Bounds from concavity in the ionic Hubbard model on the chain at n = 1

Spin-½ electrons move on an infinite one-dimensional lattice with sites A and B in each cell. Each cell's bonds, with the far end's cell offset in brackets, are A–B, B–A(1). Each site has two bonds.

  H = −Σ_bonds t T_ij + Σ_sites [(U/2) q_i² + ε q_i],

with T_ij = Σ_σ (c†_iσ c_jσ + h.c.) and q_i = n_i − 1. Here t = 1 and U = 6; ε = −2 on A; ε = 2 on B. There is n = 1 electron per site, and e is the ground-state energy per site. Let x = 2 be the size of ε. What do energy bounds at other values of x prove about w = ⟨∂H/∂x⟩ per site, in any ground state at x = 2?

Bounds on e and w are rounded outwards (lower ones down, upper ones up). Gaps come from the printed numbers.

Here w = −0.5⟨q_i on A⟩ + 0.5⟨q_i on B⟩, averaged over equivalent terms. The ground state at x = 2 is a trial state at any other x, so e(x) ≤ e(2) + (x − 2)w. A lower bound at a larger x therefore limits w from below, and one at a smaller x from above.

Lower bounds come from Anderson's argument. In a symmetry-averaged state equivalent terms have equal means, so one cell of H − μ Σ q_i has the same mean as any cluster operator h with the same total coefficient for each type of term. That mean is at least the lowest level of h over all particle numbers. The coefficients are optimized on the sites A0 B0 A1 B1, and then on A0 B0 A1 B1 A2 B2 A3, there with T_ij and S_i·S_j allowed on further pairs (S_i the spin at i), in 1 s a point. Sites are named by position, so B1 is site B of cell 1. Upper bounds are from matrix-product states of bond dimension up to 56. The gap between the two is given relative to the energy that the upper bound gains over uncorrelated sites, filled at random so as to minimize just the on-site terms.

At x = 2, with sites numbered from 1 as listed, the coefficients on four sites, at μ = 0, round to
  h = −0.5 T_12 − T_23 − 0.5 T_34 + 0.28 q_1² + 2.72 q_3² + 2.71 q_2² + 0.29 q_4² − 0.16 q_1 − 1.84 q_3 + 1.83 q_2 + 0.17 q_4.
With 0, 1, 2, … electrons the lowest levels are about 6.00, 1.13, −0.66, −1.14, −1.379, −1.14, −0.64, 1.15, 6.00. The proved minimum gives e ≥ −1.3794/2 = −0.6897.

At x = 4, the coefficients on four sites, at μ = 0.04, round to
  h = −0.51 T_12 − T_23 − 0.49 T_34 + 0.48 q_1² + 2.52 q_3² + 2.55 q_2² + 0.45 q_4² − 0.45 q_1 − 3.59 q_3 + 3.59 q_2 + 0.37 q_4.
The levels are about 6.08, −0.21, −2.12, −3.11, −3.282, −3.17, −2.29, −0.40, 5.92. The proved minimum gives e ≥ −3.2818/2 = −1.6409.

The table's other lower bounds, including all those on 7 sites, come from separate certificates that are not shown. Unless stated otherwise, what follows uses the better lower bound in each row.
x | lower bound, 4 sites | lower bound, 7 sites | upper bound | uncorrelated sites | gap
0 | −0.4916 | −0.4309 | – | – | –
0.5 | −0.5018 | −0.4393 | – | – | –
1 | −0.5339 | −0.4660 | −0.4529 | 0 | 2.9%
1.5 | −0.5934 | −0.5167 | – | – | –
2 | −0.6897 | −0.6039 | −0.5797 | 0 | 4.2%
3 | −1.0414 | −0.9689 | – | – | –
4 | −1.6409 | −1.6066 | −1.6054 | −1.0000 | 0.20%
6 | −3.3090 | −3.3028 | – | – | –
8 | −5.1948 | −5.1931 | – | – | –

The chords from x = 2 are:
  to 0: w ≤ (−0.5797 + 0.4309)/2 ≤ −0.074
  to 0.5: w ≤ (−0.5797 + 0.4393)/1.5 ≤ −0.093
  to 1: w ≤ (−0.5797 + 0.4660) ≤ −0.113
  to 1.5: w ≤ (−0.5797 + 0.5167)/0.5 ≤ −0.126
  to 3: w ≥ (−0.9689 + 0.5797) ≥ −0.390
  to 4: w ≥ (−1.6066 + 0.5797)/2 ≥ −0.514
  to 6: w ≥ (−3.3028 + 0.5797)/4 ≥ −0.681
  to 8: w ≥ (−5.1931 + 0.5797)/6 ≥ −0.769
So −0.390 ≤ w ≤ −0.126, from x = 3 and 1.5. The trial state has −0.206 (uncertified). With four sites the range is −0.462 to −0.051.

At x = 1 the best chords go to 1.5 and 0.5: w ≥ (−0.5167 + 0.4529)/0.5 ≥ −0.128 and w ≤ (−0.4529 + 0.4393)/0.5 ≤ −0.027, against −0.070 in the trial state.
At x = 4 the best chords go to 6 and 3: w ≥ (−3.3028 + 1.6054)/2 ≥ −0.849 and w ≤ (−1.6054 + 0.9689) ≤ −0.636, against −0.741 in the trial state.
Thus w falls by at least 0.508 from x = 1 to 4. Concavity also fills in the table: e(2.5) is at least the average of −0.6039 and −0.9689, so at least −0.7864, and at most −0.5797 + 0.5 × (−0.126) ≤ −0.6427.